Order of two Bloch levels at Γ in a tetragonal lattice with space group P4₂/mbc

A particle in the infinite continuum has H = −∇² + V, with

V = 2.5 C₁ − C₂ − 2 C₃
C₁ = cos x cos y
C₂ = cos 2x cos z − cos 2y cos z
C₃ = sin 2x sin y − sin x sin 2y

The coordinates are the phases bᵢ·r of the cell's reciprocal basis, so ∇² = ∂x² + ∂y² + 0.75∂z², with energies in units of ħ²b₁²/2m. Reciprocal vectors G = (h, j, l) have integer entries, and |G|² = h² + j² + 0.75l².

At Bloch vector k = (0, 0, 0), sector A is even under (x, y, z) → (−x + π, y + π, z), and odd under (−y + π, −x + π, z + π) and (x, y, −z). Sector B is even under (−x + π, y + π, z) and (x, y, −z), and odd under (−y + π, −x + π, z + π). Bound their lowest levels, E_A and E_B, and Δ = E_B − E_A.

Bounds are rounded outwards (lower ones down, upper ones up). Percentages, and bounds on Δ for this V, come from the printed numbers.

Term by term V ≥ −(2.5×1 + 1×2 + 2×2) = −8.5, and subdividing the cell proves V ≥ v = −4.5.

Sector A has symmetrized waves of kinetic energy 0.75, 2.75, 4.75, …, of which eight are needed.

function | kinetic energy t | mean square
f₁ = sin z | 0.75 | 1/2
f₂ = cos x cos y sin z | 2.75 | 1/8
f₃ = cos 2x sin z + cos 2y sin z | 4.75 | 1/2
f₄ = sin 2x sin y sin z − sin x sin 2y sin z | 5.75 | 1/4
f₅ = cos 2x sin 2z − cos 2y sin 2z | 7 | 1/2
f₆ = cos 2x cos 2y sin z | 8.75 | 1/8
f₇ = cos 3x cos y sin 2z − cos x cos 3y sin 2z | 13 | 1/4
f₈ = sin 3x sin 2y sin z − sin 2x sin 3y sin z | 13.75 | 1/4

C₁f₁ = f₂
C₂f₁ = (1/2) f₅
C₃f₁ = f₄
Vf₁ = 2.5 f₂ − 2 f₄ − 0.5 f₅
C₁f₂ = (1/4) f₁ + (1/4) f₃ + (1/4) f₆
C₂f₂ = (1/4) f₇
C₃f₂ = −(1/4) f₄ + (1/4) f₈
Vf₂ = 0.625 f₁ + 0.625 f₃ + 0.5 f₄ + 0.625 f₆ − 0.25 f₇ − 0.5 f₈

So f₁ has energy θ = 0.75, and squared couplings (after normalization) w₂ = 2.5²/4 = 1.5625, w₄ = 2²/2 = 2 and w₅ = 0.5² = 0.25. Orthogonal to f₁ and f₂, H ≥ t + v ≥ 4.75 − 4.5 = 0.25. So E = −1.21 is a lower bound if the Schur complement of H − E on f₁ and f₂ is nonnegative. Each other function lowers that by at most the product of its couplings over t + v − E, which leaves 1/2 × [[a, b], [b, c]], with
a = 1.96 − 2/2.46 − 0.25/3.71 ≥ 1.079
c = 0.99 − 0.390625/1.46 − 0.125/2.46 − (25/256)/5.46 − 0.03125/9.71 − 0.125/10.46 ≥ 0.638
|b| = |0.625 + 0.5/2.46| ≤ 0.829
As a > 0 and ac ≥ b², E_A ≥ −1.21. From above, f₁ + u f₂ has energy (0.75 + 1.25 u + 0.6875 u²)/(1 + 0.25 u²), and u = −0.96 gives E_A ≤ 0.15.

Sector B starts at t = 0.75, 2.75, 4, …, of which ten are needed.

function | t | mean square
g₁ = cos z | 0.75 | 1/2
g₂ = cos x cos y cos z | 2.75 | 1/8
g₃ = cos 2x − cos 2y | 4 | 1
g₄ = cos 2x cos z + cos 2y cos z | 4.75 | 1/2
g₅ = sin 2x sin y cos z − sin x sin 2y cos z | 5.75 | 1/4
g₆ = cos 2x cos 2z − cos 2y cos 2z | 7 | 1/2
g₇ = cos 2x cos 2y cos z | 8.75 | 1/8
g₈ = cos 3x cos y − cos x cos 3y | 10 | 1/2
g₉ = cos 3x cos y cos 2z − cos x cos 3y cos 2z | 13 | 1/4
g₁₀ = sin 3x sin 2y cos z − sin 2x sin 3y cos z | 13.75 | 1/4

C₁g₁ = g₂
C₂g₁ = (1/2) g₃ + (1/2) g₆
C₃g₁ = g₅
Vg₁ = 2.5 g₂ − 0.5 g₃ − 2 g₅ − 0.5 g₆
C₁g₂ = (1/4) g₁ + (1/4) g₄ + (1/4) g₇
C₂g₂ = (1/4) g₈ + (1/4) g₉
C₃g₂ = −(1/4) g₅ + (1/4) g₁₀
Vg₂ = 0.625 g₁ + 0.625 g₄ + 0.5 g₅ + 0.625 g₇ − 0.25 g₈ − 0.25 g₉ − 0.5 g₁₀

Here θ = 0.75, and w₂ = 2.5²/4 = 1.5625, w₃ = 0.5²×2 = 0.5, w₅ = 2²/2 = 2 and w₆ = 0.5² = 0.25. Keeping g₁ and g₂, with E = −1.47 below 4 − 4.5:
a = 2.22 − 0.5/0.97 − 2/2.72 − 0.25/3.97 ≥ 0.906
c = 1.055 − 0.390625/1.72 − 0.125/2.72 − (25/256)/5.72 − 0.0625/6.97 − 0.03125/9.97 − 0.125/10.72 ≥ 0.741
|b| = |0.625 + 0.5/2.72| ≤ 0.809
As a > 0 and ac ≥ b², E_B ≥ −1.47. From above, g₁ + u g₂ has energy (0.75 + 1.25 u + 0.6875 u²)/(1 + 0.25 u²), and u = −0.96 gives E_B ≤ 0.15.

So far −1.62 ≤ Δ ≤ 1.36, which leaves the order open. Now let P project on a sector's n functions of least kinetic energy, listed above or not. Ritz's upper bound ignores the rest. Schur's lower bound keeps the couplings to them, but lowers V to −4.5 among them. Aronszajn's lowers W = V + 4.5 ≥ 0 to WP(PWP)⁻¹PW, and also bounds the second level, which Temple's inequality needs.

sector | n | Ritz (upper) | Schur | Aronszajn | Temple | (upper − best lower)/splitting | time
A | 1 | 0.75 | −2.38 | −2.00 | no bound | 2781% | 5 ms
A | 3 | 0.09 | −1.04 | −0.80 | −1.29 | 900% | 4 ms
A | 7 | −0.359 | −0.422 | −0.417 | −0.554 | 59% | 5 ms
A | 17 | −0.3948 | −0.4039 | −0.4034 | −0.4382 | 8.7% | 5 ms
A | 40 | −0.40163 | −0.40179 | −0.40178 | −0.40304 | 0.15% | 8 ms
A | 88 | −0.40176432 | −0.40176456 | −0.40176456 | −0.40176832 | 0.00024% | 18 ms
B | 1 | 0.75 | −2.43 | −2.01 | no bound | 2791% | 5 ms
B | 3 | 0.05 | −1.26 | −0.94 | −22.24 | 1001% | 3 ms
B | 7 | −0.42 | −0.56 | −0.55 | −0.74 | 131% | 6 ms
B | 17 | −0.472 | −0.511 | −0.508 | −0.615 | 36% | 5 ms
B | 38 | −0.50035 | −0.50071 | −0.50070 | −0.50331 | 0.35% | 9 ms
B | 86 | −0.5006550 | −0.5006583 | −0.5006583 | −0.5006982 | 0.0033% | 18 ms
B | 191 | −0.50065793 | −0.50065794 | −0.50065795 | −0.50065796 | 1.0×10⁻⁵% | 62 ms

Hence −0.09889362 ≤ Δ ≤ −0.09889337, and B is lower. Among all the levels at this k (uncertified), E_A is band 4 and E_B is band 3.

First-order perturbation theory gives Δ = 0, missing the splitting. Second order gives 0.75 − 1.5625/2 − 2/5 − 0.25/6.25 ≈ −0.471 for A, which is provably too low, by about 70% of |Δ|. For B it gives 0.75 − 1.5625/2 − 0.5/3.25 − 2/5 − 0.25/6.25 ≈ −0.625, which is provably too low, by about 126% of |Δ|.

With λV in place of V, the two unrounded second-order sums predict Δ ≈ −0.15385 λ².

λ | predicted | certified Δ
−1 | −0.154 | [−0.112, −0.111]
0.25 | −0.00962 | [−0.00923, −0.00922]
0.5 | −0.0385 | [−0.0331, −0.0330]
1 | −0.154 | [−0.0989, −0.0988]
2 | −0.615 | [−0.254, −0.253]
4 | −2.46 | [−0.615, −0.614]